The magnetization curve of the spin-(2, ½) Heisenberg ladder with unequal legs

Each cell n ∈ ℤ has spins aₙ and bₙ of lengths 2 and ½ (ħ = 1), and

H = H₀ − h Sᶻ_total, with H₀ = Σₙ [aₙ·aₙ₊₁ + 0.5 bₙ·bₙ₊₁ + 0.75 aₙ·bₙ].

Bound M, the ground state's Sᶻ per cell, for h ≥ 0.

Bounds on energies, M and h are rounded outwards (lower ones down, upper ones up). Widths come from the printed bounds.

Let e(h) be the ground-state energy per cell. At h = 5.25, the translates of

K = a₁·a₂ + 0.5 b₁·b₂ + 0.375 a₁·b₁ + 0.375 a₂·b₂ − 2.625 aᶻ₁ − 2.625 aᶻ₂ − 2.625 bᶻ₁ − 2.625 bᶻ₂

add up to H. The lowest sectors of K begin at −8.892 for total Sᶻ = 1 (16 states), −10.143 for 2 (12), −10.4844 for 3 (8) and −9.860 for 4 (4). So e(5.25) ≥ −10.485.

Below, L ≤ e comes in the same way from clusters of up to seven spins, with optimized weights. These are separate certificates, which are not printed, and L(5.25) = −10.026 improves on the bound from K. A matrix-product state with ⟨H₀⟩ ≤ ε and magnetization m (both rounded safely) gives e ≤ U = ε − hm, rounded up. Reversing all spins shows that M ≥ 0 for h > 0. A ground state at h is a trial state at h′, so (h′ − h)M ≤ U(h) − L(h′), and the best h′ on each side gives the last column. A cluster certificate proves M = 2.5 for h > 8.470.

h | ε | m | U | L | proved M
0 | −5.7051 | 0 | −5.7051 | −5.937 | within ±0.36
0.75 | −5.6217 | 0.2068 | −5.7768 | −6.002 | 0 to 0.59
1.5 | −5.3396 | 0.457 | −6.0251 | −6.231 | 0.05 to 0.82
2.25 | −4.8762 | 0.7046 | −6.4615 | −6.651 | 0.30 to 1.04
3 | −4.2714 | 0.9354 | −7.0776 | −7.249 | 0.56 to 1.24
3.75 | −3.5457 | 1.1507 | −7.8608 | −8.011 | 0.81 to 1.44
4.5 | −2.6977 | 1.3563 | −8.801 | −8.936 | 1.05 to 1.64
5.25 | −1.7192 | 1.5571 | −9.8939 | −10.026 | 1.27 to 1.82
6 | −0.6004 | 1.756 | −11.1364 | −11.256 | 1.48 to 1.98
6.75 | 0.6697 | 1.9552 | −12.5279 | −12.621 | 1.69 to 2.13
7.5 | 2.1111 | 2.1575 | −14.0701 | −14.124 | 1.93 to 2.32
8.25 | 3.8181 | 2.374 | −15.7674 | −15.806 | 2.19 to 2.48
9 | 4.875 | 2.5 | −17.625 | −17.625 | 2.5

The trial magnetization rises at every step of this grid until it saturates.

At h = 4.5, the rows 3.75 and 5.25 give (−8.011 + 8.801)/0.75 ≤ M ≤ (−8.801 + 10.026)/0.75. That interval depends on the cluster (a run of sites in the order a₁, b₁, a₂, …) as follows.

best of up to three clusters of each length, by the sum of both L | L(3.75) | L(5.25) | M(4.5) | width, as a part of saturation | time
a₁…b₂ | −8.643 | −10.485 | 0.21 to 2.25 | 82% | 0.05 s
a₁…a₃ | −8.16 | −10.148 | 0.85 to 1.80 | 38% | 0.2 s
a₁…b₃ | −8.147 | −10.144 | 0.87 to 1.80 | 37% | 0.4 s
first table (up to 7 spins) | −8.011 | −10.026 | 1.05 to 1.64 | 24% | 3 s

The rounded table can't prove an exactly flat plateau, but it limits how wide one can be. A state of magnetization M has ⟨H₀⟩ ≥ L + hM for every row of the first table. To be a ground state it must lie at or below every trial energy, which is possible only between the fields listed here for chosen values of M.

M | ⟨H₀⟩ ≥ | lowest h | highest h
1/2 | −5.481 | (−5.481 + 5.6217)/(0.5 − 0.2068) ≥ 0.47 | (−4.2714 + 5.481)/(0.9354 − 0.5) ≤ 2.78
3/2 | −2.151 | (−2.151 + 3.5457)/(1.5 − 1.1507) ≥ 3.99 | (−0.6004 + 2.151)/(1.756 − 1.5) ≤ 6.06